Anisotropic Rabi model with a Kerr term: which of two sectors lies lower

A doublet (σz = ±1, σ₊ = σ₋† = |↑⟩⟨↓|) couples to an untruncated oscillator a. In units of a's quantum,
H = a†a + 0.25σz + 0.05a†²a² + 0.6(aσ₊ + a†σ₋) + 0.8(a†σ₊ + aσ₋).
E₁ is the lowest energy among the states that H connects to |0,↓⟩ (no quanta), and E₂ the same for |0,↑⟩. Enclose E₂ − E₁.

Bounds, which may include a small safety margin, are rounded outwards (lower ones down, upper ones up), and pivots are rounded down. Gaps come from the printed numbers.

First sector. aσ₊ annihilates |0,↓⟩, and a†σ₊ and a†σ₋ alternately generate |0,↓⟩, |1,↑⟩, |2,↓⟩, |3,↑⟩, |4,↓⟩, …. In this chain d(n) = ⟨n|H|n⟩ and β(n) = ⟨n−1|H|n⟩², counting sites from 0.
|2j,↓⟩: d(2j) = 2j − 0.25 + 0.05(2j)(2j−1) = 0.2j² + 1.9j − 0.25, β(2j) = 0.36(2j).
|2j+1,↑⟩: d(2j+1) = (2j+1) + 0.25 + 0.05(2j+1)(2j) = 0.2j² + 2.1j + 1.25, β(2j+1) = 0.64(2j+1).
Thus d = −0.25, 1.25, 1.85, 3.55, 4.35, 6.25, 7.25, 9.35, … and β = 0, 0.64, 0.72, 1.92, 1.44, 3.2, 2.16, 4.48, ….

Second sector. aσ₋ annihilates |0,↑⟩, and a†σ₋ and a†σ₊ alternately generate |0,↑⟩, |1,↓⟩, |2,↑⟩, |3,↓⟩, |4,↑⟩, ….
|2j,↑⟩: d(2j) = 2j + 0.25 + 0.05(2j)(2j−1) = 0.2j² + 1.9j + 0.25, β(2j) = 0.64(2j).
|2j+1,↓⟩: d(2j+1) = (2j+1) − 0.25 + 0.05(2j+1)(2j) = 0.2j² + 2.1j + 0.75, β(2j+1) = 0.36(2j+1).
Thus d = 0.25, 0.75, 2.35, 3.05, 4.85, 5.75, 7.75, 8.85, … and β = 0, 0.36, 1.28, 1.08, 2.56, 1.8, 3.84, 2.52, ….

In the first sector, ψ = (20, −10, 4, −1) has Σψ² = 517 and Σdψ² = −100 + 125 + 29.6 + 3.55 = 58.15, and the links subtract 2(200√0.64 + 40√0.72 + 4√1.92) ≥ 398.96, so ⟨H⟩ ≤ (58.15 − 398.96)/517 ≤ −0.659. For any weight q > 0, a link can lower the energy by at most qψ(n)² + (β/q)ψ(n−1)², by a completed square. So H ≥ diag R, with R(n) = d(n) − q(n) − β(n+1)/q(n+1) and q(0) = 0. In the second sector, q(2j) = 0.8(2j) and q(2j+1) = 0.8(2j+1) give
R(2j) = 0.2j² + 1.9j + 0.25 − 0.8(2j) − 0.45 = 0.2j² + 0.3j − 0.2,
R(2j+1) = 0.2j² + 2.1j + 0.75 − 0.8(2j+1) − 0.8 = 0.2j² + 0.5j − 0.85.
Beyond site 4, R(n) ≥ R(5) = 0.95 ≥ x = −0.374, so there the pivots of H − x, eliminated inwards by p(n) = d(n) − x − β(n+1)/p(n+1), are at least q(n). From q(5) = 4, rounding down:
p(4): 5.224 − 1.8/4 → 4.774
p(3): 3.424 − 2.56/4.774 → 2.887
p(2): 2.724 − 1.08/2.887 → 2.349
p(1): 1.124 − 1.28/2.349 → 0.579
p(0): 0.624 − 0.36/0.579 → 0.002
All are positive, so E₂ ≥ −0.374 > −0.659 ≥ E₁.

Conversely, for E₂, ψ = (48, −50, 24, −9, 3) has Σψ² = 5470 and Σdψ² = 576 + 1875 + 1353.6 + 247.05 + 43.65 = 4095.3, and the links subtract 2(2400√0.36 + 1200√1.28 + 216√1.08 + 27√2.56) ≥ 6130.6, so ⟨H⟩ ≤ (4095.3 − 6130.6)/5470 ≤ −0.372. For E₁, q(2j) = 2j and q(2j+1) = 2j+1 give
R(2j) = 0.2j² + 1.9j − 0.25 − 2j − 0.64 = 0.2j² − 0.1j − 0.89,
R(2j+1) = 0.2j² + 2.1j + 1.25 − (2j+1) − 0.36 = 0.2j² + 0.1j − 0.11.
Beyond site 3, R(n) ≥ R(4) = −0.29 ≥ x = −0.663, and from q(4) = 4:
p(3): 4.213 − 1.44/4 → 3.853
p(2): 2.513 − 1.92/3.853 → 2.014
p(1): 1.913 − 0.72/2.014 → 1.555
p(0): 0.413 − 0.64/1.555 → 0.001
Hence 0.285 ≤ E₂ − E₁ ≤ −0.372 + 0.663 = 0.291.

With more digits, and the two gaps' sum relative to the splitting of about 0.289:
last site kept | E₁ | E₂ | both gaps/splitting | decided | time
1 | [−0.79, −0.59] | [−0.52, −0.14] | 2.0 | yes | 7 ms
2 | [−0.668, −0.647] | [−0.382, −0.338] | 0.22 | yes | 9 ms
3 | [−0.6618, −0.6603] | [−0.377, −0.366] | 0.043 | yes | 8 ms
4 | [−0.66166, −0.66146] | [−0.37291, −0.37228] | 0.0029 | yes | 8 ms
6 | [−0.66160240, −0.66160184] | [−0.3727121, −0.3727098] | 9.9e-6 | yes | 8 ms
So 0.2888897 ≤ E₂ − E₁ ≤ 0.2888926 from the last row, against 0.5 without the coupling. The last row's upper states have ⟨a†a⟩ ≈ 0.287 and ⟨σz⟩ ≈ −0.589, against ⟨a†a⟩ ≈ 0.714 and ⟨σz⟩ ≈ 0.061 (uncertified).

With the couplings scaled by λ:
λ | E₂ − E₁
0.25 | [0.482, 0.483]
0.5 | [0.433, 0.434]
0.75 | [0.365, 0.366]
1 | [0.288, 0.289]
1.25 | [0.212, 0.213]
1.5 | [0.145, 0.146]
2 | [0.0523, 0.0524]